The mixture A₁₀B₃ in a one-dimensional trap, with Gaussian forces

Ten bosons A of mass 1 and three bosons B of mass 4 move in ℝ, each with p²/2m + ½mx² (ħ = ω = 1). A pair at distance r has V = −0.2 exp(−r²) for AA, V = −0.6 exp(−r²) for AB and V = 0 for BB. E is the ground-state energy.

Bounds, including those on the pairs' levels, are rounded outwards (lower ones down, upper ones up). The gap and percentages come from the printed numbers.

The total mass is 10 + 12 = 22. Post's identity makes H − 1/2 a sum of pair terms ½wp² + ½kr² + V, with k = mm′/22 and w = (m + m′)²/(22mm′). Bazley's projection certifies their levels.
pair | number | k | w | √(wk) | first order | level ≥
AA | 45 | 1/22 | 2/11 | 0.09091 | 0.0455 − 0.1155 | −0.0855
AB | 30 | 2/11 | 25/88 | 0.22727 | 0.1136 − 0.4000 | −0.3300
BB | 3 | 8/11 | 2/11 | 0.3636 | 0.1818 + 0 | 0.1818
So E ≥ 0.5 − 45 × 0.0855 − 30 × 0.3300 + 3 × 0.1818 = −12.7021.

The internal kinetic energy of A₁₀ and B₃ can be reshared, since any normalized mix of pᵢ − P/N, pⱼ − P′/N′ and two species' relative momentum is conjugate to r, with P and P′ their total momenta. A share s from N bosons of total mass M gives like pairs w = 4s/M, and n unlike pairs √w = Σ√(s(N − 1)²/Mn) + √((M + M′)²/22MM′n). A gives 0.45 (was 5/11) to AA and 0.55 (was 6/11) to AB; B gives 0.77 (was 5/11) to AB and 0.23 (was 6/11) to BB (0.29 s to optimize).
pair | w, rounded down | √(wk) | first order | level ≥
AA | 0.45 × 2/5 ≥ 0.18000 | 0.09045 | 0.0452 − 0.1157 | −0.0860
AB | [√(0.55 × 27/100) + √(0.77 × 1/90) + √(11/1800)]² ≥ 0.30916 | 0.23709 | 0.1185 − 0.3953 | −0.3200
BB | 0.23 × 1/3 ≥ 0.076666 | 0.2361 | 0.1181 + 0 | 0.1180
Now E ≥ 0.5 − 45 × 0.0860 − 30 × 0.3200 + 3 × 0.1180 = −12.6160.

From above take exp(−½Σar²), with a = 0.093 for AA, 0.37 for AB and 0.84 for BB. A pair has ⟨r²⟩ = (1/2)R and ⟨exp(−r²)⟩ = (1 + R)^(−1/2), where R is its resistance in a network of conductances a. Modes within A have stiffness 10 × 0.093 + 3 × 0.37 = 2.04 and within B have stiffness 10 × 0.37 + 3 × 0.84 = 6.22. Energies are rounded up.
pair | R | (1/4)a(1/m + 1/m′) | (1/4)kR | ⟨V⟩ | all such pairs
AA | 2/2.04 ≈ 0.9804 | 0.046500 | 0.011141 | −0.142119 | −3.801510
AB | (9/10)/2.04 + (2/3)/6.22 + 1/11.10 ≈ 0.638448 | 0.115625 | 0.029021 | −0.468743 | −9.722910
BB | 2/6.22 ≈ 0.321543 | 0.105000 | 0.058463 | 0 | 0.490389
With the centre of mass, E ≤ −12.5340.

So −12.6160 ≤ E ≤ −12.5340. The gap 0.0820 is 0.40% of the trial state's Σ|⟨V⟩| = 20.5, and resharing closed 51% of Post's. Gaussians of the unrounded widths overshoot the reshared levels by totals of 0.0415 for AA, 0.0401 for AB and 0.0002 for BB, leaving 0.0002 for the trial state's extra kinetic energy and rounding.

Changing only AB gives:
V for AB | A's share to AB | Post | reshared | upper
0.6 exp(−r²) | 0.27 | 9.971 | 10.362 | 12.338
−0.3 exp(−r²) | 0.44 | −5.779 | −5.692 | −5.624
−1.2 exp(−r²) | 0.68 | −27.412 | −27.049 | −26.956